An exciton in a spherical nanocrystal with an ionized donor

An electron (1) and a hole (2) have the mass ratio m₂/m₁ = 4. In excitonic units, without image forces, H = −0.4∇₁² − 0.1∇₂² − 1/r₁ + 1/r₂ − 1/r₁₂, in the continuum ball r < 1.5, with ψ = 0 at its wall. Enclose E, the lowest L = 0 level.

Bounds are rounded outwards (lower ones, floors and orbital energies down, and upper ones and Ritz values up). Gaps and differences come from the printed numbers.

With T₁ and T₂ the kinetic terms, 0.4T₁ + 0.04T₂ − 1/r₁₂ is hydrogen-like with 1/μ = 0.328, so it's at least −μ/2 ≥ −1.525. The rest, with 0.6T₁ and 0.96T₂, has independent particles. Their orbitals, bounded by local energies and named as in hydrogen, put floors under the first levels. The last column is an estimate from above, from the largest basis below.
level | orbitals | their energies | floor | Ritz value
1 | 1s 1s | −0.911, 1.747 | −0.689 | 0.500
2 | 1s 2s | −0.911, 3.494 | 1.058 | 2.161
3 | 2p 2p | 0.870, 2.015 | 1.360 | 3.032
4 | 2s 1s | 2.046, 1.747 | 2.268 | 4.625
5 | 2p 3p | 0.870, 4.036 | 3.381 | 5.125
Given a floor ρ under level 2, Temple's inequality is E ≥ ⟨H⟩ − variance/(ρ − ⟨H⟩) for ⟨H⟩ < ρ. Lehmann's method optimizes it, and can use any later floor that exceeds the previous level's Ritz value, as at level 2.

Let x₁, x₂ and x₁₂ be the distances in units of the radius. Trial functions are (1 − x₁)(1 − x₂) times a polynomial Q in them.
Q = 1 has, in the unit ball, ⟨−½∇₁²⟩ = 5, ⟨−½∇₂²⟩ = 5, ⟨1/x₁⟩ = 5/2, ⟨1/x₂⟩ = 5/2 and ⟨1/x₁₂⟩ = 25/14. In H these count 16/45, 4/45, −2/3, 2/3 and −2/3 times. So ⟨H⟩ ≈ 1.77778 + 0.44444 − 1.66667 + 1.66667 − 1.19048, and E ≤ 1.032. With variance 3.892, Temple subtracts 3.892/0.02626: E ≥ −148, which is weaker than level 1's floor.
Q = 2 − x₁ + 4x₂ − 2x₁₂ has ⟨−½∇₁²⟩ = 20130/3491, ⟨−½∇₂²⟩ = 42075/6982, ⟨1/x₁⟩ = 20473/6982, ⟨1/x₂⟩ = 6884/3491 and ⟨1/x₁₂⟩ = 28571/13964. So ⟨H⟩ ≈ 2.0502 + 0.5357 − 1.9548 + 1.3146 − 1.3640, and E ≤ 0.582. With variance 1.195, Temple subtracts 1.195/0.4763: E ≥ −1.93, which is weaker than level 1's floor.
Q = 3 − 2x₁ + 20x₂ − 7x₁₂ + 3x₁² − 6x₁x₂ − 6x₂² − x₁x₁₂ − 5x₂x₁₂ + 4x₁₂² has ⟨−½∇₁²⟩ = 987091/166723, ⟨−½∇₂²⟩ = 978152/166723, ⟨1/x₁⟩ ≈ 3.01671, ⟨1/x₂⟩ ≈ 1.99659 and ⟨1/x₁₂⟩ ≈ 2.15525. So ⟨H⟩ ≈ 2.1051 + 0.5215 − 2.0111 + 1.3311 − 1.4368, and E ≤ 0.510. With variance 0.2090, Temple subtracts 0.2090/0.5482: E ≥ 0.128.

All Q up to a given degree, with gaps relative to ⟨1/r₁₂⟩ ≈ 1.42:
degree | functions | level whose floor is used | Lehmann lower | Ritz upper | relative gap | seconds, given the integrals
0 | 1 | 2 | −144 | 1.04 | 100 | 0.007
1 | 4 | 2 | −1.4 | 0.576 | 1.4 | 0.008
2 | 10 | 2 | 0.23 | 0.5089 | 0.20 | 0.006
3 | 20 | 2 | 0.461 | 0.5005 | 0.028 | 0.007
4 | 35 | 2 | 0.4924 | 0.49941 | 0.0049 | 0.009
5 | 56 | 2 | 0.4981 | 0.499294 | 8.4e-4 | 0.01
7 | 120 | 2 | 0.499203 | 0.499280 | 5.4e-5 | 0.02
9 | 220 | 2 | 0.499266 | 0.499280 | 9.9e-6 | 0.04
The first of these printed bounds to beat the floor −0.689 is at degree 2.

At degree 5, keeping only some powers of x₁₂, with the best Ritz value standing for E:
powers | functions | Lehmann | Ritz | E − Lehmann | Ritz − E
0 only | 21 | −0.6 | 0.61 | 1.1 | 0.11
0, 2, 4 | 34 | −0.32 | 0.523 | 0.82 | 0.024
0, 1 | 36 | 0.12 | 0.513 | 0.38 | 0.014

The best function's kinetic energies are 2.104 and 0.5280, and the central charge contributes −2.023 and 1.314 (uncertified). As the radius varies:
radius | lower | upper
0.9 | 3.57052 | 3.57053
1.2 | 1.42059 | 1.42061
1.5 | 0.49926 | 0.49928
1.8 | 0.03882 | 0.03888